Adsorbed layer on the checkerboard lattice, with a hard core, V₂′, V₃, V₄ and V₅′

The infinite checkerboard lattice consists of the integer points (x, y) with x + y odd, with metric R² = x² + y². Only symmetries that also keep the grid of points with x and y both even count. Each site has an occupation n = 0 or 1, and H = Σ V nᵢnⱼ, counting each pair once, with couplings labelled by symmetry class. No two particles may form a pair of class 1 or 2. The particles model adatoms on the bridge sites of an fcc(100) face, ignoring any lower symmetry of the substrate.

class | R² | example | pairs per site
1 | 2 | (1,0) to (0,1) | 2
2 | 4 | (−1,0) to (1,0) | 1
2′ | 4 | (0,1) to (2,1) | 1
3 | 8 | (−1,0) to (1,2) | 2
4 | 10 | (3,0) to (0,1) | 4
5′ | 16 | (0,1) to (4,1) | 1

Bound the least energy per site E₀ at each coverage θ from 0 to close packing, for (V₂′, V₃, V₄, V₅′) = (20, 15, 11, 9), (3, 2, 1, 1), (12, 7, 1, 3), (8, 4, 1, −1), (12, 12, −3, −8), (6, 2, 1, 4), (3, 1, 1, 1), (4, 3, 1, −1) and (8, 4, 2, −1).

With spatial averages θ = ⟨n⟩ and P = ⟨nᵢnⱼ⟩, the energy per site is E = V₂′P₂′ + 2V₃P₃ + 4V₄P₄ + V₅′P₅′. An inequality that holds in every state of a small cluster can be averaged over all the cluster's symmetry images. That makes it a linear constraint on these moments in any configuration, periodic or not. Below, a, b, c, … are the values on a cluster's sites, in order, and brackets give the classes of their pairs. Coexisting domains of two structures attain the chord between their points (θ, E). Kanamori's method proves a chord to be E₀ by writing E minus the chord as a sum of nonnegative terms.

For (20, 15, 11, 9), E = 20P₂′ + 30P₃ + 44P₄ + 9P₅′. A search of periodic cells suggests these structures, with moments (θ, P₂′, P₃, P₄, P₅′):
I: the empty lattice; (0, 0, 0, 0, 0); E = 0
II: particles only where 2x + y ≡ 0 mod 8 (8-site cell); (1/8, 0, 0, 0, 0); E = 0
III: particles only at (1,−2), (1,0), with periods (4,0), (2,6) (12-site cell); (1/6, 1/12, 0, 0, 0); E = 5/3
IV: particles only at (−1,−2), (3,−2), (0,1), (2,1), (−3,2), (5,2), (0,5), (2,5), with periods (6,6), (6,−6) (36-site 3√2×3√2 cell); (2/9, 1/9, 0, 1/18, 0); E = 14/3
V: particles only where 2x + y ≡ 0, 2 mod 8 (8-site cell); (1/4, 1/8, 1/8, 0, 0); E = 25/4

Chord I–II is exact, as E = 20P₂′ + 30P₃ + 44P₄ + 9P₅′ ≥ 0.
On the 8-site cluster a (0,−1), b (−1,0), c (1,0), d (−2,1), e (0,1), f (2,1), g (−1,2), k (1,2) [ab, ac, ae, bc, bd, be, ce, cf, dg, eg, ek, fk, gk excluded; bg, ck, de, ef in class 2′; ad, af, bk, cg in 3; ag, ak, bf, cd, dk, fg in 4; df in 5′], the integer N = a+b+c+d+e+f+g+k has ⟨N⟩ = 8θ and ⟨N²⟩ = 8θ + 8P₂′ + 8P₃ + 12P₄ + 2P₅′, so (N−1)(N−2) ≥ 0 gives L₁ = 1 − 8θ + 4P₂′ + 4P₃ + 6P₄ + P₅′ ≥ 0.
Chord II–III is exact, as E − (40θ − 5) = 5L₁ + 10P₃ + 14P₄ + 4P₅′ ≥ 0.
On the 7-site cluster a (0,−1), b (−1,0), c (1,0), d (−2,1), e (2,1), f (−1,2), g (1,2) [ab, ac, bc, bd, ce, df, eg, fg excluded; bf, cg in 2′; ad, ae, bg, cf in 3; af, ag, be, cd, dg, ef in 4; de in 5′], N = a+b+c+d+e+f+g has ⟨N⟩ = 7θ and ⟨N²⟩ = 7θ + 4P₂′ + 8P₃ + 12P₄ + 2P₅′, so (N−1)(N−2) ≥ 0 gives L₂ = 1 − 7θ + 2P₂′ + 4P₃ + 6P₄ + P₅′ ≥ 0.
Chord III–IV is exact, as E − (54θ − 22/3) = (8/3)L₁ + (14/3)L₂ + (2/3)P₃ + (5/3)P₅′ ≥ 0.
On a (0,−1), b (−1,0), c (1,0), d (−2,1), e (2,1) [ab, ac, bc, bd, ce excluded; ad, ae in 3; be, cd in 4; de in 5′], N = a+b+c+d+e has ⟨N⟩ = 5θ and ⟨N²⟩ = 5θ + 4P₃ + 4P₄ + 2P₅′, so (N−1)(N−2) ≥ 0 gives L₃ = 1 − 5θ + 2P₃ + 2P₄ + P₅′ ≥ 0.
Chord IV–V is exact, as E − (57θ − 8) = 3L₁ + 4L₂ + L₃ + P₅′ ≥ 0.
On the square a (0,−1), b (−1,0), c (1,0), d (0,1) [all pairs excluded], only one particle fits, so L₄ = 1 − 4θ ≥ 0.
Also 1/4 − θ = (1/4)L₄, so V is close-packed.

So at chemical potential μ the ground state has θ = 1/8 for 0 < μ < 40, θ = 1/6 for 40 < μ < 54 and θ = 2/9 for 54 < μ < 57. A linear program at fixed θ also bounds E₀, starting from the range that the one-site moment leaves each term alone (Fréchet's inequalities). The table gives its bound at the θ of II, III, IV and V as larger clusters are admitted, and the worst gap there, relative to |E| = 25/4 of V.

θ | 1/8 | 1/6 | 2/9 | 1/4 | gap
each term alone (Fréchet) | 0 | 0 | 0 | 0 | 100%
plus L on ≤ 4 sites | 0 | 0 | 0 | 0 | 100%
plus L on ≤ 5 sites | 0 | 0 | 1 | 9/4 | 64%
plus L on ≤ 7 sites | 0 | 11/9 | 110/27 | 11/2 | 12%
plus L on ≤ 8 sites | 0 | 5/3 | 14/3 | 25/4 | 0

For (3, 2, 1, 1), E = 3P₂′ + 4P₃ + 4P₄ + P₅′. The candidates are:
I: θ = 0, E = 0
II: θ = 1/8, E = 0
VI: particles only where 2x − y ≡ 0 mod 5 (10-site √5×√5 cell); (1/5, 0, 0, 1/10, 0); E = 2/5
IV: θ = 2/9, E = 5/9
V: θ = 1/4, E = 7/8

Chord I–II is exact, as E = 3P₂′ + 4P₃ + 4P₄ + P₅′ ≥ 0.
Chord II–VI is exact, as E − ((16/3)θ − 2/3) = (2/3)L₁ + (1/3)P₂′ + (4/3)P₃ + (1/3)P₅′ ≥ 0.
On a (0,−1), b (−1,0), c (1,0), d (0,1), e (2,1), f (1,2) [ab, ac, ad, bc, bd, cd, ce, df, ef excluded; cf, de in 2′; ae, bf in 3; af, be in 4], N = a+b+c+d+e+f has ⟨N⟩ = 6θ and ⟨N²⟩ = 6θ + 4P₂′ + 4P₃ + 4P₄, so (N−1)(N−2) ≥ 0 gives L₅ = 1 − 6θ + 2P₂′ + 2P₃ + 2P₄ ≥ 0.
Chord VI–IV is exact, as E − (7θ − 1) = (1/2)L₁ + (1/2)L₅ + P₃ + (1/2)P₅′ ≥ 0.
Chord IV–V is exact, as E − ((23/2)θ − 2) = (1/2)L₃ + (3/2)L₅ + (1/2)P₅′ ≥ 0.
So θ = 1/8 for 0 < μ < 16/3, θ = 1/5 for 16/3 < μ < 7 and θ = 2/9 for 7 < μ < 23/2. At θ = 1/4 the linear program's bound, with Fréchet's inequalities always kept, drops from 7/8 to 13/16 without L₃ and 2/3 without L₅. No other single L matters there.

For (12, 7, 1, 3), E = 12P₂′ + 14P₃ + 4P₄ + 3P₅′. The candidates are:
I: θ = 0, E = 0
II: θ = 1/8, E = 0
VI: θ = 1/5, E = 2/5
VII: particles only at (3,0), (−2,1), (0,1), (3,2), with periods (4,4), (4,−4) (16-site 2√2×2√2 cell); (1/4, 1/8, 0, 1/8, 0); E = 2

Chord I–II is exact, as E = 12P₂′ + 14P₃ + 4P₄ + 3P₅′ ≥ 0.
Chord II–VI is exact, as E − ((16/3)θ − 2/3) = (2/3)L₁ + (28/3)P₂′ + (34/3)P₃ + (7/3)P₅′ ≥ 0.
On (0,−1), (3,0), (0,1) [ac excluded; ab, bc in 4], (a−b+c)(a−b+c−1) ≥ 0 gives L₆ = θ − 2P₄ ≥ 0.
Chord VI–VII is exact, as E − (32θ − 6) = 6L₅ + 4L₆ + 2P₃ + 3P₅′ ≥ 0.
So θ = 1/8 for 0 < μ < 16/3 and θ = 1/5 for 16/3 < μ < 32. At θ = 1/4 the linear program's bound drops from 2 to 5/4 without L₅ and 1 without L₆. No other single L matters there.

For (8, 4, 1, −1), E = 8P₂′ + 8P₃ + 4P₄ − P₅′. The candidates are:
I: θ = 0, E = 0
VIII: particles only at (1,0), with periods (4,0), (0,4) (8-site 2×2 cell); (1/8, 0, 0, 0, 1/8); E = −1/8
IX: particles only where 3x − y ≡ 1 mod 12 (12-site cell); (1/6, 0, 0, 1/24, 1/12); E = 1/12
VI: θ = 1/5, E = 2/5
X: particles only where 3x + y ≡ 1 mod 8 (8-site cell); (1/4, 0, 1/8, 1/8, 0); E = 3/2

On a (1,0), b (0,1), c (4,1), d (1,2) [ab, bd excluded; ad in 2′; ac, cd in 4; bc in 5′], N = a+b−c+d has ⟨N⟩ = 2θ and ⟨N²⟩ = 4θ + 2P₂′ − 4P₄ − 2P₅′, so N(N−1) ≥ 0 gives L₇ = θ + P₂′ − 2P₄ − P₅′ ≥ 0.
Chord I–VIII is exact, as E + θ = L₇ + 7P₂′ + 8P₃ + 6P₄ ≥ 0.
On a (−2,−1), b (0,−1), c (2,−1), d (−1,0), e (1,0), f (0,1), g (2,1), k (−1,2), l (1,2), add these lines, whose means follow the arrows:
  −(b + d + e + f + g + k + l) → −7θ
  bc + dk + el + fg → 4P₂′
  bg + cf + dl + ek → 4P₃
  ak + bk + bl + cl + dg + gk → 6P₄
  −ac → −P₅′
Over 52 allowed states the least sum is −1, so L₈ = 1 − 7θ + 4P₂′ + 4P₃ + 6P₄ − P₅′ ≥ 0.
Chord VIII–IX is exact, as E − (5θ − 3/4) = (1/4)L₇ + (3/4)L₈ + (19/4)P₂′ + 5P₃ ≥ 0.
On a (0,−1), b (2,−1), c (−1,0), d (1,0), e (0,1), f (2,1), g (1,2) [ac, ad, ae, bd, bf, cd, ce, de, df, eg, fg excluded; ab, dg, ef in 2′; af, be, cg in 3; ag, bc, bg, cf in 4], N = a+b+c+d+e+f+g has ⟨N⟩ = 7θ and ⟨N²⟩ = 7θ + 6P₂′ + 6P₃ + 8P₄, so (N−1)(N−2) ≥ 0 gives L₉ = 1 − 7θ + 3P₂′ + 3P₃ + 4P₄ ≥ 0.
Chord IX–VI is exact, as E − ((19/2)θ − 3/2) = L₇ + (3/2)L₉ + (5/2)P₂′ + (7/2)P₃ ≥ 0.
On a (1,−2), b (3,−2), c (0,−1), d (1,0), e (0,1), f (2,1), g (4,1), k (1,2), add:
  2a + b + g → 4θ
  2ef + dk − fg − 2ad → 0, in class 2′
  cf − bd → 0, in class 3
  −(bc + bf + dg + gk) − 2(ae + af) → −8P₄
  −(ak + eg) → −2P₅′
  ag − be → 0, in a further class 6, with R² = 18
Over 54 allowed states the least sum is 0, so L₁₀ = 2θ − 4P₄ − P₅′ ≥ 0.
Chord VI–X is exact, as E − (22θ − 4) = 4L₅ + L₁₀ ≥ 0.
So θ = 1/8 for −1 < μ < 5, θ = 1/6 for 5 < μ < 19/2 and θ = 1/5 for 19/2 < μ < 22. At θ = 1/4 the linear program's bound drops from 3/2 to 7/6 without L₅ and 11/8 without L₁₀. No other single L matters there.

For (12, 12, −3, −8), E = 12P₂′ + 24P₃ − 12P₄ − 8P₅′. The candidates are:
I: θ = 0, E = 0
VIII: θ = 1/8, E = −1
IX: θ = 1/6, E = −7/6
VI: θ = 1/5, E = −6/5
XI: particles only at (0,1), (2,1), (1,4), with periods (4,0), (2,6) (12-site cell); (1/4, 1/6, 0, 1/12, 1/6); E = −1/3

Chord I–VIII is exact, as E + 8θ = 8L₇ + 4P₂′ + 24P₃ + 4P₄ ≥ 0.
Chord VIII–IX is exact, as E − (−4θ − 1/2) = (15/2)L₇ + (1/2)L₈ + (5/2)P₂′ + 22P₃ ≥ 0.
Chord IX–VI is exact, as E − (−θ − 1) = 8L₇ + L₉ + P₂′ + 21P₃ ≥ 0.
On a (0,−1), b (−1,0), c (1,0), d (−2,1), e (0,1), f (2,1), g (−1,2), k (1,2), add:
  −2(a + b + c + e + g + k) → −12θ
  2(bg + ck) + de + ef → 6P₂′
  2(bk + cg) + ad + af → 6P₃
  2(ag + ak) → 4P₄
  −2df → −2P₅′
Over 30 allowed states the least sum is −2, so L₁₁ = 1 − 6θ + 3P₂′ + 3P₃ + 2P₄ − P₅′ ≥ 0.
Chord VI–XI is exact, as E − ((52/3)θ − 14/3) = 2L₅ + (16/3)L₁₀ + (8/3)L₁₁ + 12P₃ ≥ 0.
So θ = 1/8 for −8 < μ < −4, θ = 1/6 for −4 < μ < −1 and θ = 1/5 for −1 < μ < 52/3.

For (6, 2, 1, 4), E = 6P₂′ + 4P₃ + 4P₄ + 4P₅′. The candidates are:
I: θ = 0, E = 0
II: θ = 1/8, E = 0
VI: θ = 1/5, E = 2/5
X: θ = 1/4, E = 1

Chord I–II is exact, as E = 6P₂′ + 4P₃ + 4P₄ + 4P₅′ ≥ 0.
Chord II–VI is exact, as E − ((16/3)θ − 2/3) = (2/3)L₁ + (10/3)P₂′ + (4/3)P₃ + (10/3)P₅′ ≥ 0.
Chord VI–X is exact, as E − (12θ − 2) = 2L₅ + 2P₂′ + 4P₅′ ≥ 0.
So θ = 1/8 for 0 < μ < 16/3 and θ = 1/5 for 16/3 < μ < 12. At θ = 1/4 the linear program's bound drops from 1 to 5/6 without L₅. No other single L matters there.

For (3, 1, 1, 1), E = 3P₂′ + 2P₃ + 4P₄ + P₅′. The candidates are:
I: θ = 0, E = 0
II: θ = 1/8, E = 0
XII: particles only where 2x + y ≡ 0 mod 6 (6-site cell); (1/6, 0, 1/12, 0, 0); E = 1/6
V: θ = 1/4, E = 5/8

Chord I–II is exact, as E = 3P₂′ + 2P₃ + 4P₄ + P₅′ ≥ 0.
Chord II–XII is exact, as E − (4θ − 1/2) = (1/2)L₁ + P₂′ + P₄ + (1/2)P₅′ ≥ 0.
On a (−1,0), b (1,0), c (−2,1), d (0,1), e (2,1), f (−1,2), g (1,2) [ab, ac, ad, bd, be, cf, df, dg, eg, fg excluded; af, bg, cd, de in 2′; ag, bf in 3; ae, bc, cg, ef in 4; ce in 5′], N = a+b+c+d+e+f+g has ⟨N⟩ = 7θ and ⟨N²⟩ = 7θ + 8P₂′ + 4P₃ + 8P₄ + 2P₅′, so (N−1)(N−2) ≥ 0 gives L₁₂ = 1 − 7θ + 4P₂′ + 2P₃ + 4P₄ + P₅′ ≥ 0.
Chord XII–V is exact, as E − ((11/2)θ − 3/4) = (1/4)L₁ + (1/2)L₁₂ + (1/2)P₄ + (1/4)P₅′ ≥ 0.
So θ = 1/8 for 0 < μ < 4 and θ = 1/6 for 4 < μ < 11/2. At θ = 1/4 the linear program's bound drops from 5/8 to 1/2 without L₁₂. No other single L matters there.

For (4, 3, 1, −1), E = 4P₂′ + 6P₃ + 4P₄ − P₅′. The candidates are:
I: θ = 0, E = 0
VIII: θ = 1/8, E = −1/8
IX: θ = 1/6, E = 1/12
XIII: particles only where y ≡ 1 mod 4 (4-site cell); (1/4, 1/4, 0, 0, 1/4); E = 3/4

Chord I–VIII is exact, as E + θ = L₇ + 3P₂′ + 6P₃ + 6P₄ ≥ 0.
Chord VIII–IX is exact, as E − (5θ − 3/4) = (1/4)L₇ + (3/4)L₈ + (3/4)P₂′ + 3P₃ ≥ 0.
Chord IX–XIII is exact, as E − (8θ − 5/4) = (1/4)L₈ + (1/4)L₉ + (3/4)L₁₁ + 2P₃ ≥ 0.
So θ = 1/8 for −1 < μ < 5 and θ = 1/6 for 5 < μ < 8.

For (8, 4, 2, −1), E = 8P₂′ + 8P₃ + 8P₄ − P₅′. The candidates are:
I: θ = 0, E = 0
VIII: θ = 1/8, E = −1/8
IX: θ = 1/6, E = 1/4
VI: θ = 1/5, E = 4/5
XIV: particles only at (0,1), with periods (2,2), (2,−2) (4-site √2×√2 cell); (1/4, 0, 1/4, 0, 1/4); E = 7/4

Chord I–VIII is exact, as E + θ = L₇ + 7P₂′ + 8P₃ + 10P₄ ≥ 0.
On a (1,−2), b (0,−1), c (2,−1), d (−1,0), e (1,0), f (−2,1), g (0,1), k (2,1), l (−1,2), m (1,2), add:
  −(b + c + d + e + g + k + l + m) → −8θ
  ae + bc + dl + em + fg + gk → 6P₂′
  bk + cg + dm + el → 4P₃
  ak + bl + bm + cd + cm + dk + fm + kl → 8P₄
  cl − af → 0, in class 6
Over 67 allowed states the least sum is −1, so L₁₃ = 1 − 8θ + 6P₂′ + 4P₃ + 8P₄ ≥ 0.
Chord VIII–IX is exact, as E − (9θ − 5/4) = L₈ + (1/4)L₁₃ + (5/2)P₂′ + 3P₃ ≥ 0.
Chord IX–VI is exact, as E − ((33/2)θ − 5/2) = (1/2)L₁ + (1/2)L₉ + (3/2)L₁₁ ≥ 0.
Chord VI–XIV is exact, as E − (19θ − 3) = L₅ + L₉ + L₁₁ ≥ 0.
So θ = 1/8 for −1 < μ < 9, θ = 1/6 for 9 < μ < 33/2 and θ = 1/5 for 33/2 < μ < 19. At θ = 1/4 the linear program's bound drops from 7/4 to 5/3 without L₅. No other single L matters there.

The searches whose results were kept took 0.4 s, with candidate clusters and inequalities already listed.